A parabolic quantum dot with Dresselhaus coupling and an exchange field

An electron in the continuum plane has H = ½π² + ½r² + (1/3)(σ_xπ_x − σ_yπ_y) + ½σ_z, with π = p, Pauli matrices σ and ħ = m = e = 1. Enclose E, the second level with J = L_z − σ_z/2 = −1/2.

Bounds, including intermediate ones, are rounded outwards (lower ones down, upper ones up). Relative gaps come from the printed numbers.

With n₊ and n₋ circular quanta, L_z = n₊ − n₋ and the energy is 1 + n₊ + n₋ + ½σ_z. The coupling raises n₊ while turning ↓ to ↑, with the squared element (1/9)(n₊ + 1), and raises n₋ while turning ↑ to ↓, with (1/9)(n₋ + 1). The sector is a chain with energies aᵢ and bonds bᵢ from i to i + 1:
i | n₊, n₋, spin | aᵢ | bᵢ²
0 | 0, 0, ↑ | 1.5 | 1/9
1 | 0, 1, ↓ | 1.5 | 1/9
2 | 1, 1, ↑ | 3.5 | 2/9
3 | 1, 2, ↓ | 3.5 | 2/9
4 | 2, 2, ↑ | 5.5 | 1/3
5 | 2, 3, ↓ | 5.5 | 1/3
6 | 3, 3, ↑ | 7.5 | 4/9
7 | 3, 4, ↓ | 7.5 | 4/9

Cutting the chain gives upper bounds. For lower bounds, Cauchy–Schwarz trades each bond b of the tail for shifts −w and −b²/w of its two sites. If the tail then stays above ε, there are at most as many levels below ε as negative pivots dᵢ = aᵢ − ε − bᵢ²/dᵢ₊₁.

Keep 3 sites, with w alternating between 0.14 and 0.063 from b₂ on. Site 3 becomes 3.5 − 0.063 − (2/9)/0.14 ≥ 1.8496, and site 4 becomes 5.5 − 0.14 − (2/9)/0.063 ≥ 1.8326. Every two sites these rise by 1.2 and 0.24. At ε = 1.7996:
  d₂ = 1.7004 − 0.14 ≈ 1.5604
  d₁ = −0.2996 − (1/9)/1.5604 ≈ −0.370807
  d₀ = −0.2996 + (1/9)/0.370807 ≈ 0.000047
With one negative pivot, E ≥ 1.7996. The plain cut at ε = 1.8023 has
  d₂ = 1.6977
  d₁ = −0.3023 − (1/9)/1.6977 ≈ −0.36775
  d₀ = −0.3023 + (1/9)/0.36775 ≈ −0.00016
With two negative pivots, E ≤ 1.8023.

Keep 6 sites, with w alternating between 0.06 and 0.079 from b₅ on. Site 6 becomes 7.5 − 0.079 − (1/3)/0.06 ≥ 1.865444444, and site 7 becomes 7.5 − 0.06 − (4/9)/0.079 ≥ 1.814120956. Every two sites these rise by 0.15 and 0.59. At ε = 1.799712974:
  d₅ = 3.700287026 − 0.06 ≈ 3.64028703
  d₄ = 3.700287026 − (1/3)/3.64028703 ≈ 3.608719155
  d₃ = 1.700287026 − (2/9)/3.608719155 ≈ 1.6387077751
  d₂ = 1.700287026 − (2/9)/1.6387077751 ≈ 1.56467881958
  d₁ = −0.299712974 − (1/9)/1.56467881958 ≈ −0.370725062692
  d₀ = −0.299712974 + (1/9)/0.370725062692 ≈ 0.000000000095
With one negative pivot, E ≥ 1.799712974. The plain cut at ε = 1.799713016 has
  d₅ = 3.700286984
  d₄ = 3.700286984 − (1/3)/3.700286984 ≈ 3.610203881048
  d₃ = 1.700286984 − (2/9)/3.610203881048 ≈ 1.6387330580877
  d₂ = 1.700286984 − (2/9)/1.6387330580877 ≈ 1.5646808697976
  d₁ = −0.299713016 − (1/9)/1.5646808697976 ≈ −0.370725011645
  d₀ = −0.299713016 + (1/9)/0.370725011645 ≈ −0.00000000064
With two negative pivots, E ≤ 1.799713016.

In exact arithmetic, with gaps relative to the oscillator energy 1:
sites | first w | lower | upper | relative gap | seconds
2 | 0.072 | 1.799 | 1.834 | 0.035 | 0.03
3 | 0.14 | 1.7996 | 1.8023 | 0.0027 | 0.04
4 | 0.062 | 1.799712 | 1.799811 | 9.9e-5 | 0.04
5 | 0.092 | 1.7997129 | 1.7997155 | 2.6e-6 | 0.05
6 | 0.06 | 1.799712974 | 1.799713016 | 4.2e-8 | 0.04

The eigenstate's weights on sites 0 to 5 are about 0.54106, 0.43742, 0.01985, 0.00164, 2.8e-5 and 7.0e-7 (uncertified). They give ⟨σ_z⟩ ≈ 0.122.

The lowest level at six values of J:
J | without the coupling | lower | upper
3/2 | 1.5 | 1.39177 | 1.39178
1/2 | 0.5 | 0.44444 | 0.44445
−1/2 | 1.5 | 1.14120 | 1.14121
−3/2 | 2.5 | 2.00445 | 2.00446
−5/2 | 3.5 | 2.89930 | 2.89931
−7/2 | 4.5 | 3.81054 | 3.81055
Of these, J = 1/2 is the lowest. Any other J has n₊ ≥ 2 or n₋ ≥ 4, so its quanta carry at least 2. Completing squares with a share 0.25 of that energy absorbs the coupling, and leaves at least 1 + 0.75·2 + min(−0.5 − (1/9)/0.25, 0.5 − (1/9)/0.25) ≥ 1.555, so J = 1/2 is the ground state.